Exactly solvable pieces for the spin-1/2 Heisenberg model on the pendant-spin NiAs net, J = (1, 1, 1)

Spins 1/2 sit on the infinite NiAs net with one extra site hanging from every site. Its 3D cell has eight sites (A1, A2, B1, B2, C1, C2, D1, D2), and B1(−1,0,0) is B1 shifted by (−1,0,0) cells. Each cell's 16 bonds form three symmetry classes:
class 1, J₁ = 1: A1–B1, A1–B1(−1,0,0), A1–B1(0,1,0), A1–B2, A1–B2(1,0,0), A1–B2(0,−1,0), A2–B1, A2–B1(−1,0,0), A2–B1(0,1,0), A2–B2(0,0,1), A2–B2(1,0,1), A2–B2(0,−1,1) (making a connected net)
class 2, J₂ = 1: A1–C2, A2–C1 (to the pendant sites, making dimers)
class 3, J₃ = 1: B1–D2, B2–D1 (to the pendant sites, making dimers)
H = Σ J Sᵢ·Sⱼ counts each bond once, with ħ = 1. Bound the ground-state energy per site, e.

Decimal bounds are rounded outwards (lower ones down, upper ones up). Gaps and percentages come from the printed numbers.

Let cₖ be the mean of ⟨S·S⟩ over class k. The classes have 3/2, 1/4 and 1/4 bonds per site, so e = (3/2)c₁ + (1/4)c₂ + (1/4)c₃. An operator inequality on a small piece, averaged over its symmetry copies, constrains c₁, c₂ and c₃ in any state. Minimizing e under such constraints gives a lower bound. A piece's sites are numbered as listed, and a sum of spins shares its letter with its quantum number.

Single bonds allow −3/4 ≤ c₁, c₂, c₃ ≤ 1/4, so e ≥ −3/2, with the optimum c = (−3/4, −3/4, −3/4).

Stars.
(a) On the four-arm star {A1, B1, B2, C2, B1(−1,0,0)}, K = S₂+S₃+S₄+S₅ and T = S₁+K give S₁·K = (1/2)T(T+1) − (1/2)K(K+1) − 3/8, with minimum −3/2 at (K, T) = (2, 3/2) (next −1 at (1, 1/2), then 0 at (0, 1/2)). Its bonds 1–2, 1–3, 1–5 (class 1) and 1–4 (class 2) give 3c₁ + c₂ ≥ −3/2, which the last optimum's −3 violates.
(b) The four-arm star {B1, A1, A2, D2, A1(1,0,0)} has the levels of (a). Its bonds 1–2, 1–3, 1–5 (class 1) and 1–4 (class 3) give 3c₁ + c₃ ≥ −3/2, which the last optimum's −3 violates.
By (a) and (b), e = (1/4)(3c₁ + c₂) + (1/4)(3c₁ + c₃) ≥ −3/8 − 3/8 = −3/4, now at c = (−1/4, −3/4, −3/4).

Complete multipartite pieces.
(c) On the complete bipartite graph of 2 + 3 sites {A1, A2, B1, B1(−1,0,0), B1(0,1,0)}, K = S₁+S₂, L = S₃+S₄+S₅ and T = K+L give K·L = (1/2)T(T+1) − (1/2)L(L+1) − (1/2)K(K+1), with minimum −5/2 at (K, L, T) = (1, 3/2, 1/2) (next −1 at (1, 1/2, 1/2) and (1, 3/2, 3/2)). Its six bonds of class 1 give 6c₁ ≥ −5/2, which the last optimum's −3/2 satisfies.
They gain nothing, as c = (−1/4, −3/4, −3/4) still satisfies the one inequality kept for these pieces.

Trial states give upper bounds.
Put B1, B2, C1 and C2 down and A1, A2, D1 and D2 up in every cell. Then 12 of 12, 2 of 2 and 2 of 2 bonds are antiparallel, so c = (−1/4, −1/4, −1/4) and e ≤ −1/2 = −0.5.
On each antiparallel bond, with i up and j down, now apply exp(−2iθ SˣᵢSʸⱼ), and write s = sin θ, u = cos θ. These gates commute, and a partner of spin S shortens a site's mean spin by u^(2S). Summing 2S over a site's partners gives m = 7 (A1, A2, B1, B2) and 1 (C1, C2, D1, D2). With g = uᵐ⁻¹, a gated bond's ⟨S·S⟩ is multiplied by gᵢgⱼ + s(gᵢ + gⱼ):
  c₁ = −(1/4)u¹² − (1/2)su⁶
  c₂ = −(1/4)u⁶ − (1/4)s − (1/4)su⁶
  c₃ = −(1/4)u⁶ − (1/4)s − (1/4)su⁶
At s = 0.17, c ≈ (−0.2875, −0.3104, −0.3104) and e ≤ −0.5864.

Each row keeps the pieces above it, except in the last column. Gaps run from the exact fractions above to the −0.5864 of the gated state, relative to its magnitude.
pieces added | inequalities kept for these pieces (the strongest for each left side) | e ≥ | gap | e ≥ from these and single bonds
single bonds | 6 | −1.5000 | 156% | −1.5000
stars | 9 | −0.7500 | 28% | −0.7500
complete multipartite pieces | 1 | −0.7500 | 28% | −1.0000
The last column also rests on:
  for complete multipartite pieces, e = (1/4)c₂ + (1/4)c₃ + (1/4)(6c₁) ≥ −3/16 − 3/16 − 5/8 = −1
Of the inequalities kept in all rows together, seven aren't printed above, as no bound in the table needs them.

So −0.7500 ≤ e ≤ −0.5864. The gated state leaves slack 0.3271 in (a) and 0.3271 in (b). Multiplied by 1/4 and 1/4, that is 50% and 50% of the gap of 0.1636. With e ≤ −0.5864, the inequalities above force −0.417 ≤ c₁ ≤ −0.140.